Seven pairs in 14 evenly spaced levels, with a repulsion that is offset near the Fermi level

A grain has 14 twofold levels at ε₁, …, ε₁₄ = 0, 1, …, 13. With b_i† creating a pair in level i and n_i = b_i†b_i = 0 or 1, H = Σ 2ε_i n_i − Σ G_ij b_i†b_j, where G_ij = 0.5 if both i and j lie in 5…10, and −0.5 otherwise. Bound the lowest energy E of 14 electrons that are all paired (3,432 states).

Bounds are rounded outwards (lower ones down, upper ones up). Gaps come from the printed numbers.

The best single filling of seven levels gives E ≤ 42 + 0.5 = 42.5. Second-order perturbation theory lowers that by 0.5²/2 + 0.5²/4 + 0.5²/4 + 0.5²/6 + … (49 terms) ≈ 1.156, to 41.344, which the bounds below show to be over E. ⟨H⟩ is linear in the positive matrix P_ij = ⟨b_i†b_j⟩ of trace 7, and a single pair's energies are ≥ 0.23, 2.23, 4.15, 5.82, …, so E ≥ 7·0.23 = 1.61. Yang's cap of 7·8/14 = 4 on P's eigenvalues gives E ≥ 4·0.23 + 3·2.23 ≥ 7.61.

Projected BCS gives E ≤ 41.028 and diagonalization gives E ≤ 40.720, a gain of 1.78 on the single filling, and gaps are shares of that. Minimizing ⟨H⟩ under more and more conditions that every state obeys (⪰ 0 marks a Gram matrix) gives lower bounds:
(1) P ⪰ 0, ⟨n_i⟩ ≤ 1 and Σ⟨n_i⟩ = 7 (105 moments, 30 ms): E ≥ 28.397, gap 692%. This optimum has |P(5,6)| = 1.00, above √((1 − ⟨n₅⟩)(1 − ⟨n₆⟩)) = √((1 − 1.00)(1 − 1.00)), which (2) forbids.
(2) Holes, ⟨b_i b_j†⟩ ⪰ 0 (105 moments, 20 ms): E ≥ 40.151, gap 32%.
(3) Positive density matrices for all 91 sets of two levels (196 moments, 0.2 s): E ≥ 40.151, no gain to these digits.
(4) ⟨n_i n_j⟩ ⪰ 0 and Σ_j ⟨n_i n_j⟩ = 7⟨n_i⟩ (196 moments, 0.2 s): E ≥ 40.566, gap 8.7%.
(5) The 28 matrices ⟨m b_i†b_j + (1 − m) b_j b_i†⟩ ⪰ 0, with m = n_k or 1 − n_k and i, j ≠ k (196 moments, 0.3 s): E ≥ 40.566, no gain to these digits.
(6) Both halves of (5) separately, with Σ_(k≠i,j) ⟨n_k b_i†b_j⟩ = 6 P_ij for i ≠ j (1,288 moments, 2 s): E ≥ 40.636, gap 4.7%.
At (5), dropping (2) gives 40.495, (3) gives 40.194 and (4) gives 40.443.

Some of the moments at some of these optima (uncertified), beside the trial states':
optimum | (1) | (2) | (4) | (6) | projected BCS | diagonalization
⟨n₁⟩ | 1.00 | 0.99 | 0.99 | 0.99 | 1.00 | 0.99
⟨n₄⟩ | 1.00 | 0.96 | 0.98 | 0.98 | 0.98 | 0.98
⟨n₅⟩ | 1.00 | 0.86 | 0.93 | 0.94 | 0.94 | 0.94
⟨n₆⟩ | 1.00 | 0.73 | 0.89 | 0.89 | 0.90 | 0.90
⟨n₇⟩ | 0.47 | 0.60 | 0.77 | 0.77 | 0.77 | 0.77
⟨n₈⟩ | 0.26 | 0.39 | 0.24 | 0.24 | 0.24 | 0.23
⟨n₉⟩ | 0.16 | 0.28 | 0.11 | 0.11 | 0.11 | 0.11
⟨n₁₀⟩ | 0.11 | 0.15 | 0.07 | 0.06 | 0.06 | 0.06
⟨n₁₁⟩ | 0.00 | 0.03 | 0.02 | 0.02 | 0.01 | 0.01
⟨n₁₄⟩ | 0.00 | 0.01 | 0.01 | 0.01 | 0.003 | 0.01
P(7,1) | −0.67 | −0.06 | −0.03 | −0.03 | −0.03 | −0.03
P(7,6) | 0.68 | 0.32 | 0.13 | 0.13 | 0.14 | 0.13
P(7,8) | 0.35 | 0.47 | 0.34 | 0.34 | 0.30 | 0.31
P(7,9) | 0.28 | 0.39 | 0.21 | 0.22 | 0.21 | 0.21
P(7,14) | 0.00 | −0.06 | −0.05 | −0.04 | −0.04 | −0.04
P's top eigenvalue | 6.86 | 2.17 | 1.54 | 1.51 | 1.48 | 1.47

So E is 40.636 to 40.720, with the lower bound from step (6), whose own certificate isn't printed. Other sectors are bounded by separate runs of step (6) and of the trial states. With levels 7 and 8 blocked by single electrons (energy 6 + 7) and six pairs in the rest, the total is 43.352 to 43.360. Breaking that pair changes the energy by 2.632 to 2.724, against 1 without interaction. With levels 6 and 8 blocked by single electrons (energy 5 + 7) and six pairs in the rest, the total is 44.272 to 44.283. Breaking that pair changes the energy by 3.552 to 3.647, against 2 without interaction.